Spectral gap of a quantum graph with twelve vertices and twelve wires

The wires are AB, BC, CF, DE, DG, EH, FG, GL of length 1; BI, CD, EJ, FK of length 3. The Hamiltonian is −d²/dx², with ψ continuous and outgoing slopes that add up to zero at each vertex, so λ₁ = 0. Bound the gap λ₂. How far does it rise when two vertices are merged?

Bounds are rounded outwards (lower ones down, upper ones up). Percentages and ratios come from the printed bounds.

Cutting AB, BC, BI, DE, EH, EJ, FK or GL disconnects the graph, so rearrangement compares it only with an interval of the same length 20 (Nicaise): λ₂ ≥ π²/400 ≥ 0.0246.

From above, take ψ linear on each wire, with A = −6, B = −6, C = −3, D = 3, E = 6, F = −1, G = 1, H = 6, I = −9, J = 10, K = −2, L = 1.

wire | ℓ | ∫ψ′² | ∫ψ | ∫ψ²
AB | 1 | 0 | −6 | 36
BC | 1 | 9 | −9/2 | 21
BI | 3 | 3 | −45/2 | 171
CD | 3 | 12 | 0 | 9
CF | 1 | 4 | −2 | 13/3
DE | 1 | 9 | 9/2 | 21
DG | 1 | 4 | 2 | 13/3
EH | 1 | 0 | 6 | 36
EJ | 3 | 16/3 | 24 | 196
FG | 1 | 4 | 0 | 1/3
FK | 3 | 1/3 | −9/2 | 7
GL | 1 | 0 | 1 | 1
all | 20 | 152/3 | −2 | 507

With its mean removed, λ₂ ≤ (152/3)/(507 − (−2)²/20) = 380/3801 ≤ 0.09998.

On all such functions, ∫ψ′² − 0.096∫ψ² has the diagonal (0.968, 2.173, 2.173, 2.173, 2.173, 2.173, 2.904, 0.968, 0.2373, 0.2373, 0.2373, 0.968) and the off-diagonals −1.016 for ℓ = 1 and −0.3813 for ℓ = 3. Of its pivots 0.968, 1.11, 1.24, 2.06, 1.67, 1.28, 1.09, 0.201, −0.364, 0.025, 0.159, 0.454, one is negative, so these functions' gap exceeds 0.096. The rest of a general ψ vanishes at the vertices, adds its energy without a cross term, and costs at least π²/9. By Cauchy–Schwarz, 1/λ₂ ≤ 1/0.096 + 9/π², so λ₂ ≥ 0.08827. Dividing the wires into equal elements, the same two arguments give:

length | nodes | lower | upper | width/upper | time
1 | 20 | 0.09311 | 0.09401 | 0.96% | 1 ms
1/2 | 40 | 0.09324 | 0.09347 | 0.25% | 2 ms
1/4 | 80 | 0.093269 | 0.093325 | 0.060% | 4 ms
1/8 | 160 | 0.093276 | 0.093291 | 0.016% | 10 ms

On a wire of length ℓ, a solution of energy k² is fixed by its end values, which allows an exact count. The number of levels below k² is Σ⌊kℓ/π⌋ plus the number of negative Gaussian pivots of the vertex matrix with diagonal Σ cot kℓ and off-diagonals −1/sin kℓ.

Here every kℓ is below π, so only the pivots count.

k | pivots, A to L | count
0.30541 | 3.17, 3.62, 4.06, 6.72, 5.47, 4.18, 3.56, 0.652, −1.28, 0.040, 0.361, 0.0072 | 1
0.30542 | 3.17, 3.62, 4.06, 6.72, 5.46, 4.18, 3.56, 0.651, −1.28, 0.039, 0.360, −0.0034 | 2

The count alone gives 0.0932752 ≤ λ₂ ≤ 0.0932814, and its lower bound is 3.8 times the first one. The elements' best lower bound is sharper, so in all 0.093276 ≤ λ₂ ≤ 0.0932814.

Merging is one constraint, so the new gap lies between λ₂ and λ₃. The same count gives λ₃ ≤ 0.1600, and is repeated for eight of the 66 pairs, starting where the trial ψ differs most.

merged | trial ψ at its vertices | new λ₂ ≥ | new λ₂ ≤ | change of midpoint
I with J | −9, 10 | 0.15834 | 0.15835 | +70%
B with H | −6, 6 | 0.15940 | 0.15941 | +71%
C with H | −3, 6 | 0.14060 | 0.14061 | +51%
B with L | −6, 1 | 0.11320 | 0.11321 | +21%
D with K | 3, −2 | 0.098675 | 0.098676 | +5.8%
D with F | 3, −1 | 0.11127 | 0.11128 | +19%
G with K | 1, −2 | 0.095593 | 0.095595 | +2.5%
A with B | −6, −6 | 0.093406 | 0.093408 | +0.14%

Among these, the largest rise is 71%, for B with H.